Closed walks for free fermions on a sawtooth ring of three triangles

Each site has one fermion mode, and the number of particles is free. Enclose the lowest eigenvalue E₀ of
  (a) H = (c₁†c₂ − 2c₁†c₃ − 2c₁†c₅ + c₁†c₆ + c₂†c₃ + c₃†c₄ − 2c₃†c₅ + c₄†c₅ + c₅†c₆ + h.c.) + c₁†c₁ − c₂†c₂ + c₃†c₃ − c₄†c₄ + c₅†c₅ − c₆†c₆
  (b) H = (−c₁†c₂ − 2c₁†c₃ − 2c₁†c₅ − c₁†c₆ − c₂†c₃ − c₃†c₄ − 2c₃†c₅ − c₄†c₅ − c₅†c₆ + h.c.) + c₁†c₁ + 2c₂†c₂ + c₃†c₃ + 2c₄†c₄ + c₅†c₅ + 2c₆†c₆
  (c) H = (−c₁†c₂ − 2c₁†c₃ − 2c₁†c₅ − c₁†c₆ − c₂†c₃ − c₃†c₄ − 2c₃†c₅ − c₄†c₅ − c₅†c₆ + h.c.) + 2c₁†c₁ + c₂†c₂ + 2c₃†c₃ + c₄†c₄ + 2c₅†c₅ + c₆†c₆
  (d) H = (−2c₁†c₂ − c₁†c₃ − c₁†c₅ − 2c₁†c₆ − 2c₂†c₃ − 2c₃†c₄ − c₃†c₅ − 2c₄†c₅ − 2c₅†c₆ + h.c.)

Bounds, including intermediate ones, are rounded outwards (lower ones down, upper ones up). Percentages come from the rounded numbers as printed.

(a) Let T be the one-particle matrix. Filling its negative levels gives E₀ = (tr T − S)/2, with S = tr |T|. S is bounded through the traces of powers of T, which are sums over closed walks. Here tr T = 0. Applied to each site's unit vector, T, T² and T³ give
  site 1 (and 3, 5, in another order): (1, 1, −2, 0, −2, 1), (11, −2, 1, −4, 1, −2), (3, 14, −29, 6, −29, 14)
  site 2 (and 4, 6): (1, −1, 1, 0, 0, 0), (−2, 3, −2, 1, −4, 1), (14, −7, 14, −7, 6, −7)
Their squared norms add up to tr T² = 3·11 + 3·3 = 42, tr T⁴ = 3·147 + 3·35 = 546 and tr T⁶ = 3·2119 + 3·575 = 8082. By Hölder's inequality, √((tr T²)³/tr T⁴) ≤ S ≤ √(n tr T²) for n sites. That is √(42³/546) ≤ S ≤ √(6·42), or 11.6487 ≤ S ≤ 15.8746.

By the rows' sums of absolute values, every level has a size x between 0 and 7. Sum over the levels a polynomial that is nonnegative there, and whose only odd power is x:
  (2x − 5)²(7 − x)(x + 12) = −4x⁴ + 411x² − 1805x + 2100, so S ≤ (−4·546 + 411·42 + 2100·6)/1805 ≤ 15.3341
  (x² − 5x + 5)²(x² + 10x + 30) = x⁶ − 35x⁴ + 575x² − 1250x + 750, so S ≤ (8082 − 35·546 + 575·42 + 750·6)/1250 = 14.0976
Finally, E₀ = −S/2.

Hence −7.0488 ≤ E₀ ≤ −5.8243, a gap of 21% of the upper bound's depth below the spectrum's mean (at 0). Numerically (uncertified) E₀ ≈ −6.7082, so the upper bound has 72% of the slack.

(b) Here tr T = 9. Applied to each site's unit vector, T, T² and T³ give
  site 1 (and 3, 5): (1, −1, −2, 0, −2, −1), (11, −1, 1, 4, 1, −1), (9, −14, −26, 6, −26, −14)
  site 2 (and 4, 6): (−1, 2, −1, 0, 0, 0), (−1, 6, −1, 1, 4, 1), (−14, 14, −14, −1, 6, −1)
So tr T² = 3·11 + 3·6 = 51, tr T⁴ = 3·141 + 3·56 = 591 and tr T⁶ = 3·1861 + 3·626 = 7461. By Hölder's inequality, √(51³/591) ≤ S ≤ √(6·51), or 14.9817 ≤ S ≤ 17.4929.

Now x ≤ 7:
  (x − 3)²(7 − x)(x + 13) = −x⁴ + 118x² − 600x + 819, so S ≤ (−591 + 118·51 + 819·6)/600 = 17.235
  (x² − 5x + 5)²(x² + 10x + 30) = x⁶ − 35x⁴ + 575x² − 1250x + 750, so S ≤ (7461 − 35·591 + 575·51 + 750·6)/1250 = 16.4808
Finally, E₀ = (9 − S)/2.

Hence −3.7404 ≤ E₀ ≤ −2.9908, a gap of 10% of the upper bound's depth below the spectrum's mean (at 9/2). Numerically E₀ ≈ −3.7016, so the upper bound has 95% of the slack.

(c) Here tr T = 9. Applied to each site's unit vector, T, T² and T³ give
  site 1 (and 3, 5): (2, −1, −2, 0, −2, −1), (14, −1, −3, 4, −3, −1), (42, −12, −31, 10, −31, −12)
  site 2 (and 4, 6): (−1, 1, −1, 0, 0, 0), (−1, 3, −1, 1, 4, 1), (−12, 5, −12, −2, 10, −2)
So tr T² = 3·14 + 3·3 = 51, tr T⁴ = 3·232 + 3·29 = 783 and tr T⁶ = 3·4074 + 3·421 = 13485. By Hölder's inequality, √(51³/783) ≤ S ≤ √(6·51), or 13.0159 ≤ S ≤ 17.4929.

Now x ≤ 8:
  (x − 3)²(8 − x)(x + 14) = −x⁴ + 139x² − 726x + 1008, so S ≤ (−783 + 139·51 + 1008·6)/726 = 2059/121 ≤ 17.0166
  (x² − 6x + 7)²(x² + 12x + 43) = x⁶ − 51x⁴ + 1191x² − 3024x + 2107, so S ≤ (13485 − 51·783 + 1191·51 + 2107·6)/3024 = 745/48 ≤ 15.5209
  x(x − 4)²(8 − x)(x² + 16x + 72) = −x⁶ + 104x⁴ − 3712x² + 9216x, so S ≥ (13485 − 104·783 + 3712·51)/9216 ≥ 13.1689
Finally, E₀ = (9 − S)/2.

Hence −3.2605 ≤ E₀ ≤ −2.0844, a gap of 18% of the upper bound's depth below the spectrum's mean (at 9/2). Numerically E₀ ≈ −3.0000, so the upper bound has 78% of the slack.

(d) Here tr T = 0. Applied to each site's unit vector, T, T² and T³ give
  site 1 (and 3, 5): (0, −2, −1, 0, −1, −2), (10, 2, 5, 4, 5, 2), (−18, −30, −27, −20, −27, −30)
  site 2 (and 4, 6): (−2, 0, −2, 0, 0, 0), (2, 8, 2, 4, 4, 4), (−30, −8, −30, −12, −20, −12)
So tr T² = 3·10 + 3·8 = 54, tr T⁴ = 3·174 + 3·120 = 882 and tr T⁶ = 3·3982 + 3·2552 = 19602. By Hölder's inequality, √(54³/882) ≤ S ≤ √(6·54), or 13.3615 ≤ S ≤ 18.

Now x ≤ 6:
  (2x − 5)²(6 − x)(x + 11) = −4x⁴ + 339x² − 1445x + 1650, so S ≤ (−4·882 + 339·54 + 1650·6)/1445 ≤ 17.0783
  (x² − 7x + 10)²(x² + 14x + 59) = x⁶ − 68x⁴ + 2211x² − 6860x + 5900, so S ≤ (19602 − 68·882 + 2211·54 + 5900·6)/6860 = 5721/343 ≤ 16.6794
Finally, E₀ = −S/2.

Hence −8.3397 ≤ E₀ ≤ −6.6807, a gap of 25% of the upper bound's depth below the spectrum's mean (at 0). Numerically E₀ ≈ −8.2462, so the upper bound has 94% of the slack.